Concavity in a coupling for the quantum Blume–Capel model on a tetrahedron

The bonds ⟨ij⟩ are 1–2, 1–3, 1–4, 2–3, 2–4, 3–4. For spins 1, H = Σ J SᵢᶻSⱼᶻ + Σ D (Sᵢᶻ)² − Σ h Sᵢˣ. Bound the lowest eigenvalue E(D) over the whole range given, and at its midpoint the ground-state mean O of dH/dD, which is Σ (Sᵢᶻ)².
  (a) J = −3; h = 4; −1 ≤ D ≤ 5
  (b) J = 2; h = 2; −3 ≤ D ≤ 1
  (c) J = −3; h = 1; −2 ≤ D ≤ 4

Bounds are rounded outwards (lower ones down, upper ones up). Percentages come from the rounded numbers as printed.

(a) To avoid roots, write each coefficient as ψ times √2 for every site with Sᶻ = 0. No off-diagonal element is positive, so by Perron–Frobenius some ground state is nonnegative and has every symmetry. Up to the site permutations (1 2 3 4) and (1 2), and flipping all spins, the amplitudes (with their weights) are ψ₁ on ↑↑↑↑ (2), ψ₂ on ↑↑↑0 (16), ψ₃ on ↑↑↑↓ (8), ψ₄ on ↑↑00 (48), ψ₅ on ↑↑0↓ (48), ψ₆ on ↑↑↓↓ (6), ψ₇ on ↑000 (64), ψ₈ on ↑00↓ (48), ψ₉ on 0000 (16). The weight w counts the configurations that share an amplitude, times 2 for each site with Sᶻ = 0. H is symmetric for the squared norm Σ wψ², and ⟨H⟩ = Σ wψ(Hψ)/Σ wψ². On the amplitudes, H acts as
  (Hψ)₁ = (−18 + 4D)ψ₁ − 16ψ₂
  (Hψ)₂ = −2ψ₁ + (−9 + 3D)ψ₂ − 2ψ₃ − 12ψ₄
  (Hψ)₃ = −4ψ₂ + 4Dψ₃ − 12ψ₅
  (Hψ)₄ = −4ψ₂ + (−3 + 2D)ψ₄ − 4ψ₅ − 8ψ₇
  (Hψ)₅ = −2ψ₃ − 4ψ₄ + (3 + 3D)ψ₅ − 2ψ₆ − 8ψ₈
  (Hψ)₆ = −16ψ₅ + (6 + 4D)ψ₆
  (Hψ)₇ = −6ψ₄ + Dψ₇ − 6ψ₈ − 4ψ₉
  (Hψ)₈ = −8ψ₅ − 8ψ₇ + (3 + 2D)ψ₈
  (Hψ)₉ = −16ψ₇

For any positive ψ, the lowest level is a weighted average of the entry-by-entry ratios Hψ/ψ, as the overlap of ψ with that nonnegative ground state shows. So the least ratio is a lower bound (Barta). Barta's bound at the two ends:
  at D = −1, ψ = (33, 7, 2, 2, 1, 1, 1, 1, 1) gives Hψ = (−838, −178, −48, −50, −22, −14, −23, −15, −16) and E ≥ −178/7 ≥ −25.43
  at D = 5, ψ = (24, 17, 5, 16, 6, 3, 21, 10, 36) gives Hψ = (−224, −148, −40, −148, −52, −18, −195, −86, −336) and E ≥ −28/3 ≥ −9.34
A minimum of linear functions is concave, so in between E lies above the chord through these bounds: E ≥ −22.749 + 2.681D, with its left end kept and its slope rounded down.

The trial state (15, 5, 1, 2, 1, 0, 1, 1, 1) gives
  E ≤ [−10500 − 8080 − 256 − 3648 − 720 − 1408 − 624 − 256 + (1800 + 1200 + 32 + 384 + 144 + 64 + 96)D]/(450 + 400 + 8 + 192 + 48 + 64 + 48 + 16) = (−25492 + 3720D)/1226,
so −17.387 ≤ E(2) ≤ −14.72. The midpoint's ground state is a trial state at both ends, so E(midpoint ± s) ≤ E(midpoint) ± sO. Thus (−9.34 + 14.72)/3 ≤ O ≤ (−14.72 + 25.43)/3, or 1.793 ≤ O ≤ 3.570. Numerically (uncertified) E(2) ≈ −14.994 and O ≈ 2.960, so the range is 60% of |O|.

(b) Now
  (Hψ)₁ = (12 + 4D)ψ₁ − 8ψ₂
  (Hψ)₂ = −ψ₁ + (6 + 3D)ψ₂ − ψ₃ − 6ψ₄
  (Hψ)₃ = −2ψ₂ + 4Dψ₃ − 6ψ₅
  (Hψ)₄ = −2ψ₂ + (2 + 2D)ψ₄ − 2ψ₅ − 4ψ₇
  (Hψ)₅ = −ψ₃ − 2ψ₄ + (−2 + 3D)ψ₅ − ψ₆ − 4ψ₈
  (Hψ)₆ = −8ψ₅ + (−4 + 4D)ψ₆
  (Hψ)₇ = −3ψ₄ + Dψ₇ − 3ψ₈ − 2ψ₉
  (Hψ)₈ = −4ψ₅ − 4ψ₇ + (−2 + 2D)ψ₈
  (Hψ)₉ = −8ψ₇

Barta's bound at the two ends:
  at D = −3, ψ = (2, 3, 14, 3, 13, 49, 2, 6, 1) gives Hψ = (−24, −43, −252, −52, −236, −888, −35, −108, −16) and E ≥ −236/13 ≥ −18.16
  at D = 1, ψ = (5, 14, 30, 30, 49, 58, 49, 58, 58) gives Hψ = (−32, −89, −202, −202, −331, −392, −331, −392, −392) and E ≥ −196/29 ≥ −6.76
The chord gives E ≥ −9.61 + 2.85D.

The trial state (0, 1, 5, 2, 6, 14, 2, 4, 1) gives
  E ≤ [−176 − 1520 − 1728 − 14688 − 8736 − 2560 − 7680 − 256 + (48 + 800 + 384 + 5184 + 4704 + 256 + 1536)D]/(16 + 200 + 192 + 1728 + 1176 + 256 + 768 + 16) = (−37344 + 12912D)/4352,
so −12.460 ≤ E(−1) ≤ −11.54. The ends then give (−6.76 + 11.54)/2 ≤ O ≤ (−11.54 + 18.16)/2, or 2.390 ≤ O ≤ 3.310. Numerically E(−1) ≈ −11.564 and O ≈ 2.917, so the range is 32% of |O|.

(c) Now
  (Hψ)₁ = (−18 + 4D)ψ₁ − 4ψ₂
  (Hψ)₂ = −(1/2)ψ₁ + (−9 + 3D)ψ₂ − (1/2)ψ₃ − 3ψ₄
  (Hψ)₃ = −ψ₂ + 4Dψ₃ − 3ψ₅
  (Hψ)₄ = −ψ₂ + (−3 + 2D)ψ₄ − ψ₅ − 2ψ₇
  (Hψ)₅ = −(1/2)ψ₃ − ψ₄ + (3 + 3D)ψ₅ − (1/2)ψ₆ − 2ψ₈
  (Hψ)₆ = −4ψ₅ + (6 + 4D)ψ₆
  (Hψ)₇ = −(3/2)ψ₄ + Dψ₇ − (3/2)ψ₈ − ψ₉
  (Hψ)₈ = −2ψ₅ − 2ψ₇ + (3 + 2D)ψ₈
  (Hψ)₉ = −4ψ₇

Barta's bound at the two ends:
  at D = −2, ψ = (60, 3, 1, 1, 1, 1, 1, 1, 1) gives Hψ = (−1572, −157/2, −14, −13, −7, −6, −6, −5, −4) and E ≥ −131/5 = −26.2
  at D = 4, ψ = (36, 4, 1, 1, 1, 1, 1, 1, 2) gives Hψ = (−88, −19/2, 9, −2, 11, 18, −1, 7, −4) and E ≥ −22/9 ≥ −2.45
The chord gives E ≥ −18.284 + 3.958D, with its left end kept and its slope rounded down.

The trial state (15, 1, 0, 0, 0, 0, 0, 0, 0) gives
  E ≤ [−8220 − 264 + (1800 + 48)D]/(450 + 16) = (−8484 + 1848D)/466,
so −14.326 ≤ E(1) ≤ −14.24. The ends then give (−2.45 + 14.24)/3 ≤ O ≤ (−14.24 + 26.2)/3, or 3.930 ≤ O ≤ 3.987. Numerically E(1) ≈ −14.250 and O ≈ 3.969, so the range is 1.4% of |O|.